Exactly solvable pieces for the spin-2 Heisenberg model on the doubly decorated tungsten carbide net, J = (1, 1)

Spins 2 sit on the infinite tungsten carbide net with two extra sites in a row on every bond. Its 3D cell has 14 sites (A1, A2, B1 to B12), and B7(0,−1,−1) is B7 shifted by (0,−1,−1) cells. Each cell's 18 bonds form two symmetry classes:
class 1, J₁ = 1: A1–B1, A1–B2, A1–B4, A1–B5, A1–B8, A1–B12, A2–B3, A2–B6, A2–B7(0,−1,−1), A2–B9, A2–B10, A2–B11 (making six-arm stars)
class 2, J₂ = 1: B1–B7, B2–B3, B4–B11(0,0,1), B5–B6(−1,0,0), B8–B10(−1,0,1), B9–B12(0,−1,0) (making dimers)
H = Σ J Sᵢ·Sⱼ counts each bond once, with ħ = 1. Bound the ground-state energy per site, e.

Decimal bounds are rounded outwards (lower ones down, upper ones up). Gaps and percentages come from the printed numbers.

Let cₖ be the mean of ⟨S·S⟩ over class k. The classes have 6/7 and 3/7 bonds per site, so e = (6/7)c₁ + (3/7)c₂. An operator inequality on a small piece, averaged over its symmetry copies, constrains c₁ and c₂ in any state. Minimizing e under such constraints gives a lower bound. A piece's sites are numbered as listed, and a sum of spins shares its letter with its quantum number.

Single bonds allow −6 ≤ c₁, c₂ ≤ 4, so e ≥ −54/7, with the optimum c = (−6, −6).

Stars.
(a) On the two-arm star {B1, A1, B7}, K = S₂+S₃ and T = S₁+K give S₁·K = (1/2)T(T+1) − (1/2)K(K+1) − 3, with minimum −10 at (K, T) = (4, 2) (next −8 at (3, 1), then −7 at (4, 3)). Its bonds 1–2 (class 1) and 1–3 (class 2) give c₁ + c₂ ≥ −10, which the last optimum's −12 violates.
(b) On the six-arm star {A1, B1, B2, B4, B5, B8, B12}, K = S₂+…+S₇ and T = S₁+K give S₁·K = (1/2)T(T+1) − (1/2)K(K+1) − 3, with minimum −26 at (K, T) = (12, 10) (next −24 at (11, 9), then −22 at (10, 8)). Its six bonds of class 1 give 6c₁ ≥ −26, which the last optimum's −36 violates.
By (a) and (b), e = (3/7)(c₁ + c₂) + (1/14)(6c₁) ≥ −30/7 − 13/7 = −43/7, now at c = (−13/3, −17/3).

Trial states give upper bounds.
Put A2, B1, B2, B4, B5, B8 and B12 down and A1, B3, B6, B7, B9, B10 and B11 up in every cell. Then 12 of 12 and 6 of 6 bonds are antiparallel, so c = (−4, −4) and e ≤ −36/7 < −5.1428.
On each antiparallel bond, with i up and j down, now apply exp(−2iθ SˣᵢSʸⱼ), and write s = sin θ, u = cos θ. These gates commute, and a partner of spin S shortens a site's mean spin by u^(2S). Summing 2S over a site's partners gives m = 24 (A1, A2) and 8 (B1, B2, B3, B4, B5, B6, B7, B8, B9, B10, B11, B12). With g = uᵐ⁻¹, a gated bond's ⟨S·S⟩ is multiplied by gᵢgⱼ + s(gᵢ + gⱼ):
  c₁ = −4u³⁰ − 4su⁷ − 4su²³
  c₂ = −4u¹⁴ − 8su⁷
At s = 0.08, c ≈ (−4.2428, −4.4500) and e ≤ −5.5438.

Each row keeps the pieces above it, except in the last column. Gaps run from the exact fractions above to the −5.5438 of the gated state, relative to its magnitude.
pieces added | inequalities kept for these pieces (the strongest for each left side) | e ≥ | gap | e ≥ from these and single bonds
single bonds | 4 | −7.7143 | 39% | −7.7143
stars | 2 | −6.1429 | 11% | −6.1429

So −6.1429 ≤ e ≤ −5.5438. The gated state leaves slack 1.3072 in (a) and 0.5432 in (b). Multiplied by 3/7 and 1/14, that is 94% and 6% of the gap of 0.5991. With e ≤ −5.5438, the inequalities above force −4.334 ≤ c₁ ≤ −3.467; c₂ ≤ −4.268. Separable pairs have c₂ ≥ −4, so there are entangled bonds in class 2.